Certified bond orders and charges of an acyclic C₁₁H₁₃ cation in the Hubbard model

The neutral parent is C₁₁H₁₃, with the SMILES [CH2]C(=C)C(C([CH2])=C)=C([CH2])C=C. Its 11 carbons, numbered in that order, have one π orbital each, and the 10 bonds are 1–2–3, 4–5–6, 8–9, 10–11, 2–4, 4–8, 5–7 and 8–10. The Hamiltonian is H = −t Σ hᵢⱼ + U Σ nᵢ↑nᵢ↓, where hᵢⱼ = Σσ (c†ᵢσ cⱼσ + h.c.) hops along a bond. Here t = 1 and U = 4, so energies are in units of t.

Consider the lowest state of this finite lattice model with 10 π electrons and total spin S = Sᶻ = 0, or the equal mixture if there are several. We bound its expectation values of 12 local operators X, such as h₁₀,₁₁, n₁₀, n₁↑n₁↓ and S₁₀·S₁₁. A bond's order is ⟨hᵢⱼ⟩/2.

Bounds are rounded outwards (lower ones down, upper ones up, after a tiny safety margin that can shift even round values). Ratios and percentages come from the printed numbers.

The Hückel levels are ±2.255, ±1.558, ±1.414, ±0.697 and 0 (three times), so 10 free electrons leave an open shell, with two in the three orbitals at 0. A Lanczos vector of spin 0 over 213,444 determinants shows that the lowest singlet has ⟨H⟩ ≤ −6.6676, against −5.4659 for the best determinant found, a correlation energy of 1.2017. So that singlet's ⟨X⟩ lies between the least and greatest values over all moments that obey its ceiling on ⟨H⟩, make ⟨A†B⟩ a positive semidefinite matrix, and have ⟨A†Z⟩ = 0 for Z = Σnᵢ − 10 and the total Sᶻ and S⁺. They are also invariant under spin rotations and the eight permutations of the atoms that preserve H. A and B run over 1, cᵢσ, nᵢ, nᵢ↑nᵢ↓, cᵢ↑cᵢ↓ and the spins Sᵢ and the families below, together with adjoints, spin-rotated images and i ↔ j.

level | added | moments | ⟨H⟩ ≥ | room under the ceiling | room/correlation energy | seconds for all X
1 | nᵢ↓cᵢ↑ on the 11 atoms | 258 | −7.8780 | 1.2104 | 101% | 4.6
2 | Sᶻᵢcⱼ↑ + S⁻ᵢcⱼ↓ on the 10 bonds | 465 | −7.1985 | 0.5309 | 44% | 10
3 | Sᶻᵢcₖ↑ + S⁻ᵢcₖ↓ on the 13 pairs i, k two bonds apart; nᵢcⱼ↑ on the 10 bonds; c†ⱼ↓cᵢ↑cᵢ↓ on the 10 bonds | 1731 | −6.8392 | 0.1716 | 14% | 180
4 | stationarity conditions, ⟨[H, A†B]⟩ = 0, true of any eigenstate, for A and B of the form cᵢ↑ or nᵢ↓cᵢ↑ | 1731 | −6.8126 | 0.1450 | 12% | 190

Each end of each interval on ⟨X⟩ has its own verified certificate.

X | level 1 | level 2 | level 3 | level 4 | symmetry-averaged trial state
h₁₂ | [0.42, 1.40] | [0.60, 1.29] | [0.743, 1.138] | [0.848, 1.039] | 0.952
h₂₄ | [−0.14, 1.37] | [0.22, 1.26] | [0.556, 1.117] | [0.639, 1.006] | 0.850
h₄₈ | [−0.58, 1.82] | [−0.03, 1.58] | [0.418, 1.293] | [0.551, 1.127] | 0.860
h₈,₁₀ | [−0.58, 1.82] | [−0.11, 1.58] | [0.229, 1.257] | [0.396, 1.054] | 0.675
h₁₀,₁₁ | [−0.41, 2.00] | [0.24, 1.91] | [0.740, 1.722] | [0.976, 1.406] | 1.339
h₁₀,₁₁ − h₈,₁₀ | [−1.77, 2.24] | [−1.00, 1.76] | [−0.330, 1.325] | [−0.022, 0.999] | 0.664
n₄ | [0.19, 1.46] | [0.36, 1.24] | [0.529, 1.056] | [0.654, 0.931] | 0.731
n₁₀ | [0.19, 1.47] | [0.50, 1.29] | [0.715, 1.144] | [0.817, 1.016] | 0.973
n₁↑n₁↓ | [−0.001, 0.154] | [0.000, 0.112] | [0.0103, 0.0790] | [0.0256, 0.0512] | 0.0392
n₂↑n₂↓ | [−0.01, 0.36] | [0.00, 0.24] | [0.037, 0.176] | [0.080, 0.118] | 0.101
S₄·S₈ | [−0.73, 0.73] | [−0.58, 0.18] | [−0.371, 0.060] | [−0.316, 0.035] | −0.110
S₁₀·S₁₁ | [−0.75, 0.75] | [−0.73, 0.11] | [−0.668, −0.238] | [−0.603, −0.301] | −0.548

Level 4 proves that atom 4 has a positive π charge. No level proves that bond 10–11 has a higher order than 8–10 or that atom 10 has a positive π charge, as in the trial state. Subtracting level 4's intervals of h₁₀,₁₁ and h₈,₁₀ would give [−0.078, 1.010], 1.07 times as wide as bounding the difference itself. Stationarity narrows the intervals by 19% for S₄·S₈ up to 73% for n₂↑n₂↓.

A worse trial state raises the ceiling. At level 3 the interval for h₈,₁₀ then grows like this:

ceiling raised by | room | interval | width/√room
0 | 0.1716 | [0.229, 1.257] | 2.5
0.2 | 0.3716 | [−0.007, 1.462] | 2.4
0.5 | 0.6716 | [−0.260, 1.653] | 2.3
3 | 3.1716 | [−1.423, 2.001] | 1.9

From the first row to the third, the width goes as the room to the power 0.46, near the ½ expected if the least energy at fixed ⟨X⟩ is quadratic in ⟨X⟩.